Masses 1, 5 and 5 with charges 2, 1 and 1 in a 3D trap, at coupling 0.2

In the 3D continuum (ħ = 1), with no exchange symmetry imposed,
H = p₁²/2 + p₂²/10 + p₃²/10 + r₁² + r₂²/2 + r₃²/2 + 0.4/r₁₂ + 0.4/r₁₃ + 0.2/r₂₃.
Bound the lowest energy E.

Final and intermediate bounds are rounded outwards (lower ones down, upper ones up), with their coefficients rounded in the safe direction. Gaps come from the printed bounds.

1. No repulsion. Dropping the positive repulsion leaves independent oscillators, so E ≥ (3/2)(√2 + √5/5 + √5/5) ≥ 3.462.

2. Tangents. By convexity in r², g/r ≥ 3g/(2d) − gr²/(2d³):
d = 1.4: 0.4/r₁₂ ≥ 0.4285 − 0.146r₁₂²/2
d = 1.4: 0.4/r₁₃ ≥ 0.4285 − 0.146r₁₃²/2
d = 1.3: 0.2/r₂₃ ≥ 0.2307 − 0.092r₂₃²/2
The potential is then at least 1.0877 + Σ Kᵢⱼrᵢ·rⱼ/2, with K = [1.708, 0.146, 0.146; 0.146, 0.762, 0.092; 0.146, 0.092, 0.762].

3. A sum of squares. For symmetric B and the mass matrix M, Σ ‖(∇ⱼ + (Br)ⱼ)ψ‖²/(2mⱼ) ≥ 0 says that the kinetic energy plus r·BM⁻¹Br/2 is at least (3/2)Σ Bᵢᵢ/mᵢ. B = [1.3, 0.09, 0.09; 0.09, 1.91, 0.11; 0.09, 0.11, 1.91] leaves
K − BM⁻¹B = [0.01476, −0.00736, −0.00736; −0.00736, 0.02186, −0.00014; −0.00736, −0.00014, 0.02186],
which is diagonally dominant, hence nonnegative. Dropping it, E ≥ 1.0877 + (3/2)(1.3 + 1.91/5 + 1.91/5) ≥ 4.183.

4. A Gaussian trial state. In exp(−r·Cr/20), ⟨pᵢ²⟩ = 0.15Cᵢᵢ, and each Cartesian component has the covariance 5C⁻¹. A component of rᵢⱼ has the variance σ² = 5(C⁻¹ᵢᵢ + C⁻¹ⱼⱼ − 2C⁻¹ᵢⱼ), and ⟨1/rᵢⱼ⟩ = √(2/π)/σ. Take C = [13, 1, 1; 1, 19, 1; 1, 1, 19], whose leading minors are 13, 246, 4644, with C⁻¹ = [360, −18, −18; −18, 246, −12; −18, −12, 246]/4644.
Kinetic energy: 0.075(13 + 19/5 + 19/5) = 1.545
Trap: (15/2)(2·360 + 246 + 246)/4644 ≤ 1.9574
Repulsion: √(1857.6/π)·(0.4/√642 + 0.4/√642 + 0.2/√516) ≤ 0.9819
So E ≤ 1.545 + 1.9574 + 0.9819 ≤ 4.485.

Result: 4.183 ≤ E ≤ 4.485. The gap is 29.5% of the trial energy's rise above step 1, 1.023.

Second case. With no exchange symmetry imposed,
H = p₁²/2 + p₂²/10 + p₃²/10 + r₁² + r₂²/2 + r₃²/2 + 1/r₁₂ + 1/r₁₃ + 0.5/r₂₃.

1. No repulsion. As in the last case.

2. Tangents. By convexity in r², g/r ≥ 3g/(2d) − gr²/(2d³):
d = 1.6: 1/r₁₂ ≥ 0.9375 − 0.245r₁₂²/2
d = 1.6: 1/r₁₃ ≥ 0.9375 − 0.245r₁₃²/2
d = 1.4: 0.5/r₂₃ ≥ 0.5357 − 0.183r₂₃²/2
The potential is then at least 2.4107 + Σ Kᵢⱼrᵢ·rⱼ/2, with K = [1.51, 0.245, 0.245; 0.245, 0.572, 0.183; 0.245, 0.183, 0.572].

3. A sum of squares. B = [1.22, 0.15, 0.15; 0.15, 1.62, 0.25; 0.15, 0.25, 1.62] leaves
K − BM⁻¹B = [0.0126, 0.0059, 0.0059; 0.0059, 0.01212, −0.0015; 0.0059, −0.0015, 0.01212],
which is diagonally dominant, hence nonnegative. Dropping it, E ≥ 2.4107 + (3/2)(1.22 + 1.62/5 + 1.62/5) ≥ 5.212.

4. A Gaussian trial state. Take C = [12, 2, 2; 2, 15, 2; 2, 2, 15], whose leading minors are 12, 176, 2548, with C⁻¹ = [221, −26, −26; −26, 176, −20; −26, −20, 176]/2548.
Kinetic energy: 0.075(12 + 15/5 + 15/5) = 1.35
Trap: (15/2)(2·221 + 176 + 176)/2548 ≤ 2.3372
Repulsion: √(1019.2/π)·(1/√449 + 1/√449 + 0.5/√392) ≤ 2.1550
So E ≤ 1.35 + 2.3372 + 2.1550 ≤ 5.843.

Result: 5.212 ≤ E ≤ 5.843. The gap is 26.5% of the trial energy's rise above step 1, 2.381.

Third case. With no exchange symmetry imposed,
H = p₁²/2 + p₂²/10 + p₃²/10 + r₁² + r₂²/2 + r₃²/2 + 2/r₁₂ + 2/r₁₃ + 1/r₂₃.

1. No repulsion. As in the last case.

2. Tangents. By convexity in r², g/r ≥ 3g/(2d) − gr²/(2d³):
d = 1.8: 2/r₁₂ ≥ 1.6666 − 0.343r₁₂²/2
d = 1.8: 2/r₁₃ ≥ 1.6666 − 0.343r₁₃²/2
d = 1.7: 1/r₂₃ ≥ 0.8823 − 0.204r₂₃²/2
The potential is then at least 4.2155 + Σ Kᵢⱼrᵢ·rⱼ/2, with K = [1.314, 0.343, 0.343; 0.343, 0.453, 0.204; 0.343, 0.204, 0.453].

3. A sum of squares. B = [1.13, 0.24, 0.24; 0.24, 1.36, 0.27; 0.24, 0.27, 1.36] leaves
K − BM⁻¹B = [0.01406, −0.00644, −0.00644; −0.00644, 0.0109, −0.00048; −0.00644, −0.00048, 0.0109],
which is diagonally dominant, hence nonnegative. Dropping it, E ≥ 4.2155 + (3/2)(1.13 + 1.36/5 + 1.36/5) ≥ 6.726.

4. A Gaussian trial state. Take C = [11, 3, 3; 3, 12, 3; 3, 3, 12], whose leading minors are 11, 123, 1323, with C⁻¹ = [135, −27, −27; −27, 123, −24; −27, −24, 123]/1323.
Kinetic energy: 0.075(11 + 12/5 + 12/5) = 1.185
Trap: (15/2)(2·135 + 123 + 123)/1323 ≤ 2.9252
Repulsion: √(529.2/π)·(2/√312 + 2/√312 + 1/√294) ≤ 3.6961
So E ≤ 1.185 + 2.9252 + 3.6961 ≤ 7.807.

Result: 6.726 ≤ E ≤ 7.807. The gap is 24.9% of the trial energy's rise above step 1, 4.345.